Intermediate Hamiltonians for the isochrone potential

In the continuum in three dimensions, H = −½∇² + V(r) (ħ = 1, unit mass), with V(r) = −4/(1 + √(1 + r²)). Bound the lowest level E with ℓ = 0 and with ℓ = 1, by splitting off a solvable Coulomb Hamiltonian H₀ and projecting the rest on N functions. Errors, in brackets, are relative to the binding energy.

Bounds are rounded outwards (lower ones down, upper ones up), and the Sturmians' κ and Z in the safe direction. Errors come from the printed numbers.

Write H = H₀ + W with W > 0. By Cauchy–Schwarz, W ≥ Σ|i⟩(B⁻¹)ᵢⱼ⟨j| for any N functions, where Bᵢⱼ = ⟨i|1/W|j⟩. Bazley takes H₀'s lowest eigenstates, so the levels are bounded below by those of an N×N matrix, but capped at the first level of H₀ that is left out. Ritz's upper bound uses ⟨i|W|j⟩ in place of B⁻¹. Integrals and eigenvalues are enclosed in interval arithmetic, and errors are measured from the middle of a validated node count's interval. The tables give that matrix's lowest eigenvalue, the cap, and the resulting bounds.

For ℓ = 0, −1.06154029 < E < −1.06154027, and the next level is between −0.5687 and −0.5686. The base potential −4.2/r leaves W = 4.2/r − 4/(1 + √(1 + r²)). H₀'s levels begin −8.82, −2.205 and −0.98, and its first two reduced radial functions are r e^(−21r/5) and (1 − 21r/10)r e^(−21r/10). In the first, ⟨1/W⟩ ≈ 0.1089864, whose inverse 9.17546 replaces ⟨W⟩ ≈ 15.7122. For N = 2, with normalized functions, B ≈ [[0.1089864, −0.05847133], [−0.05847133, 0.7378061]] and B⁻¹ ≈ [[9.58290, 0.759447], [0.759447, 1.41556]].
N | matrix's lowest | cap | lower | Ritz | lower, next level
1 | 0.355 | −2.205 | −2.21 (108%) | 6.90 (750%) | −2.21 (289%)
2 | −1.0992 | −0.98 | −1.100 (3.6%) | −0.96 (9.6%) | −0.980 (72%)
3 | −1.0893 | −0.55125 | −1.090 (2.7%) | −1.047 (1.4%) | −0.596 (4.8%)
4 | −1.0871 | −0.3528 | −1.088 (2.5%) | −1.049 (1.2%) | −0.588 (3.4%)
6 | −1.0858 | −0.18 | −1.086 (2.3%) | −1.050 (1.1%) | −0.585 (2.9%)
The cap sets the lower bound on E at N = 1.

The deeper base −10/r, tuned for N = 6, has the levels −50, −12.5 and −50/9. In its lowest state, ⟨1/W⟩ ≈ 0.01561977, whose inverse 64.0214 replaces ⟨W⟩ ≈ 98.0145. For N = 2, with normalized functions, B ≈ [[0.01561977, −0.006206775], [−0.006206775, 0.06852377]] and B⁻¹ ≈ [[66.4118, 6.01547], [6.01547, 15.1383]].
N | matrix's lowest | cap | lower | Ritz | lower, next level
1 | 14.02 | −12.5 | −12.5 (1080%) | 48.1 (4630%) | −12.5 (2100%)
2 | 0.381 | −50/9 | −5.56 (424%) | 1.29 (222%) | −5.56 (878%)
3 | −0.931 | −25/8 | −3.13 (195%) | −0.82 (23%) | −3.13 (450%)
4 | −1.06434 | −2 | −2.00 (88%) | −1.048 (1.3%) | −2.00 (252%)
6 | −1.06813 | −50/49 | −1.0682 (0.63%) | −1.0573 (0.40%) | −1.021 (80%)
The cap sets the lower bound on E at N = 1, 2, 3 and 4.

Bound Coulomb states are not complete, but the Sturmians Sₙ, which are r e^(−κr) times Laguerre polynomials orthonormal in the weight 1/r, are. With a base −Z/r, they make H₀ + ½κ² diagonal, with entries κ(n + 1) − Z for n = 0, 1, …. Projecting W on Sₙ/r then proves E ≥ −½κ² if that diagonal plus B⁻¹ is positive, and no omitted entry is negative. Any Z ≥ 4 keeps W positive, and Z is taken about as large as the omitted entries allow. The Ritz column uses its own κ, at which −½κ² is its result. For N = 1, κ = 2.1 and Z = 4.2 give the entries −2.1 and 0, and B⁻¹ ≈ 3.26152 lifts the first to 1.2. For N = 2, κ = 1.457112 and Z = 4.37 give the entries −2.912888, −1.455776 and 0.001336. Then B ≈ [[0.32238955, −0.073468860], [−0.073468860, 0.42880719]], and the sum [[0.3149811, 0.5530408], [0.5530408, 0.9710286]] has determinant 1.5×10⁻⁶.
N | κ | Z | lower | Sturmian Ritz | time
1 | 2.1 | 4.2 | −2.21 (108%) | −0.78 (27%) | 80 ms
2 | 1.457112 | 4.37 | −1.061588 (0.0045%) | −1.047 (1.4%) | 0.2 s
3 | 1.45708016 | 5.8 | −1.0615413 (0.000096%) | −1.061490 (0.0047%) | 0.5 s
From below, two Sturmians beat the best result with six bound states.

For ℓ = 1, −0.70111103 < E < −0.70111102, and the next level is between −0.41719 and −0.41718. With the base −4.2/r, H₀'s levels begin −2.205, −0.98 and −0.55125, and its first two reduced radial functions are r²e^(−21r/10) and (1 − 7r/10)r²e^(−7r/5). In the first, ⟨1/W⟩ ≈ 0.5629605, whose inverse 1.77632 replaces ⟨W⟩ ≈ 2.83061. For N = 2, with normalized functions, B ≈ [[0.562960, −0.352534], [−0.352534, 2.46204]] and B⁻¹ ≈ [[1.95129, 0.279401], [0.279401, 0.446174]].
N | matrix's lowest | cap | lower | Ritz | lower, next level
1 | −0.4287 | −0.98 | −0.980 (40%) | 0.63 (190%) | −0.980 (135%)
2 | −0.70631 | −0.55125 | −0.7064 (0.75%) | −0.6952 (0.84%) | −0.552 (32%)
3 | −0.70317 | −0.3528 | −0.7032 (0.30%) | −0.6999 (0.17%) | −0.4235 (1.5%)
4 | −0.70268 | −0.245 | −0.7027 (0.23%) | −0.70013 (0.14%) | −0.4199 (0.65%)
6 | −0.70244 | −441/3200 | −0.7025 (0.20%) | −0.70017 (0.13%) | −0.4188 (0.39%)
The cap sets the lower bound on E at N = 1.

The deeper base −9.3/r, tuned for N = 6, has the levels −10.81125, −4.805 and −2.7028125. In its lowest state, ⟨1/W⟩ ≈ 0.06605607, whose inverse 15.1387 replaces ⟨W⟩ ≈ 19.7593. For N = 2, with normalized functions, B ≈ [[0.0660561, −0.0269726], [−0.0269726, 0.187572]] and B⁻¹ ≈ [[16.0830, 2.31271], [2.31271, 5.66385]].
N | matrix's lowest | cap | lower | Ritz | lower, next level
1 | 4.327 | −4.805 | −4.81 (586%) | 8.95 (1380%) | −4.81 (1050%)
2 | −0.1311 | −2.7028125 | −2.71 (287%) | 0.179 (126%) | −2.71 (550%)
3 | −0.6509 | −1.7298 | −1.73 (147%) | −0.618 (12%) | −1.73 (315%)
4 | −0.700134 | −1.20125 | −1.202 (71%) | −0.6988 (0.33%) | −1.202 (188%)
6 | −0.7011464 | −0.675703 | −0.701147 (0.0051%) | −0.701076 (0.0050%) | −0.676 (62%)
The cap sets the lower bound on E at N = 1, 2, 3 and 4.

With Sturmians, the entries are κ(n + 2) − Z. For N = 1, κ = 1.4 and Z = 4.2 give the entries −1.4 and 0, and B⁻¹ ≈ 2.11367 lifts the first to 0.71. For N = 2, κ = 1.184184 and Z = 4.73 give the entries −2.361632, −1.177448 and 0.006736. Then B ≈ [[0.4020980, −0.08916727], [−0.08916727, 0.4766771]], and the sum [[0.2329512, 0.4853430], [0.4853430, 1.011196]] has determinant 1.5×10⁻⁶.
N | κ | Z | lower | Sturmian Ritz | time
1 | 1.4 | 4.2 | −0.980 (40%) | −0.603 (14%) | 0.1 s
2 | 1.184184 | 4.73 | −0.701146 (0.0050%) | −0.6993 (0.26%) | 0.3 s
3 | 1.1841567 | 5.9 | −0.7011136 (0.00037%) | −0.701058 (0.0076%) | 0.5 s
From below, two Sturmians beat the best result with six bound states.